Lower bounds from spin-reflection positivity for a C₁₂H₁₂ non-Kekulé diradical with one square in the Hubbard model

The molecule is C₁₂H₁₂, with the SMILES [CH2]C(=C)C=CC=C([CH2])C1=CC=C1. Its 12 carbons, numbered in that order, have one π orbital each, and the 12 bonds are 1–2–3, 4–5–6–7–8, 9–10–11–12, 2–4, 7–9 and 9–12. The Hamiltonian is H = −t Σ hᵢⱼ + U Σ nᵢ↑nᵢ↓, where hᵢⱼ = Σσ (c†ᵢσ cⱼσ + h.c.) hops along a bond. Here t = 1 and U = 8, so energies are in units of t.

E(M) is the lowest energy of this finite lattice model with 12 π electrons and Sᶻ = M, that is, with total spin at least M. We certify these energies and the spin gap.

Bounds are rounded outwards (lower ones down, upper ones up), unless marked ≈. Differences and percentages come from the printed numbers, and errors marked < are rounded up.

Atoms 1, 3, 4, 6, 8, 9 and 11 form one sublattice, against five in the other, and we start from half the difference, M = 1. Exchange particles and holes for the down spins, with a sign on one sublattice. A state becomes a 792×792 matrix W, indexed by the occupations a of seven up electrons and b of seven down holes. H acts as L(W) = TW + WT + D∘W, where T is the spinless hopping, ∘ multiplies entries, and D(a, b) = 56 − 8a·b. The cross term is minus a Gram matrix.

Replacing a Hermitian W by |W| can't raise that term and changes no other, so some lowest state has W₀ ⪰ 0 (Lieb). If W ≻ 0 and L(W) ⪰ eW, then E(1) tr(W₀W) = tr(W₀L(W)) ≥ e tr(W₀W). This matrix form of Barta's bound needs only 792×792 factorizations for 627,264 amplitudes. The Hückel levels are ±2.266, ±1.914, ±1.529, ±0.930 and 0 (four times). W = 1 has L(W) = 2T, so the lowest seven give e ≈ 2×(−6.639) = −13.278. The best determinant found gives −2.9264 and a converged Lanczos vector −3.7780. Errors below are measured from the latter, as shares of the correlation energy between the two, 0.8516.

The matrix exp(−βT) is a projected spin-density-wave state, and multiplying its entries by exp(−gD), a Gutzwiller factor, keeps it positive. With tr W² = 1 and δ = 10⁻⁷ added to the diagonal, the largest e and the Rayleigh quotient bracket E(1) (a dash is below −100):

β | g = 0 | g = 0.05 | g = 0.1 | g = 0.2 | g = 0.3
0.1 | [−8.7, −2.0] | [−10.1, −1.4] | [−11.1, −1.0] | [−12.3, −0.4] | [−12.8, −0.2]
0.2 | [−5.4, −2.95] | [−7.5, −2.4] | [−9.1, −1.8] | [−11.3, −0.9] | [−12.4, −0.4]
0.3 | [−13.4, −2.99] | [−5.4, −3.00] | [−7.5, −2.4] | [−10.4, −1.3] | [−11.9, −0.6]
0.5 | [−53, −1.5] | [−12.0, −3.09] | [−5.1, −3.17] | [−8.8, −2.0] | [−11.1, −1.0]
1 | [–, 2.9] | [−36, −1.2] | [−9.9, −3.11] | [−6.9, −2.87] | [−10.0, −1.5]
2 | [–, 6.0] | [−52, 1.1] | [−21, −2.0] | [−9.2, −3.08] | [−9.8, −1.9]

The best lower bound here, at β = 0.5 and g = 0.1, errs by 155%, and the best upper bound, at the same point, by 71%. Lanczos vectors grown from W = 1 needn't be positive, so δ is tuned for their lower bounds.

steps | least eigenvalue of W | δ | E(1) ≥ | error | E(1) ≤ | error
4 | 6×10⁻⁴ | 0.03 | −5.81 | 239% | −3.128 | 76%
8 | −0.01 | 0.03 | −7.64 | 453% | −3.534 | 29%
12 | −0.007 | 0.1 | −9.66 | 691% | −3.652 | 15%
16 | −0.01 | 0.1 | −10.95 | 842% | −3.713 | 7.6%
24 | −0.006 | 0.03 | −11.11 | 861% | −3.7694 | 1.0%
32 | −8×10⁻⁴ | 0.003 | −9.29 | 647% | −3.7772 | 0.094%
48 | −6×10⁻⁵ | 3×10⁻⁴ | −8.54 | 559% | −3.7780 | <0.02%

After 168 Lanczos steps, W's eigenvalues begin 0.490, 0.370, 0.224, 0.197 and 0.173, and three of the 792 are below 10⁻⁷. With δ = 10⁻¹⁰ it proves −3.7782 ≤ E(1) ≤ −3.7780, in 15 s. Other sectors go the same way.

M | size of W | free electrons | E(M) ≥ | E(M) ≤ | E(M) − E(M − 1)
0 | 924 | −13.278 | −3.7781 | −3.7780 | –
1 | 792 | −13.278 | −3.7782 | −3.7780 | [−0.0002, 0.0001]
2 | 495 | −13.278 | −3.5085 | −3.5083 | [0.2695, 0.2699]
3 | 220 | −11.418 | −2.9744 | −2.9743 | [0.5339, 0.5342]
4 | 66 | −8.360 | −2.1594 | −2.1593 | [0.8149, 0.8151]
5 | 12 | −4.532 | −1.1639 | −1.1638 | [0.9954, 0.9956]
6 | 1 | 0.000 | 0.0000 | 0.0000 | [1.1638, 1.1639]

So E(1) belongs to a triplet, no state lies more than 0.0001 below it, and the lowest state of higher spin is 0.2695 to 0.2699 above it, against 0.000 for free electrons.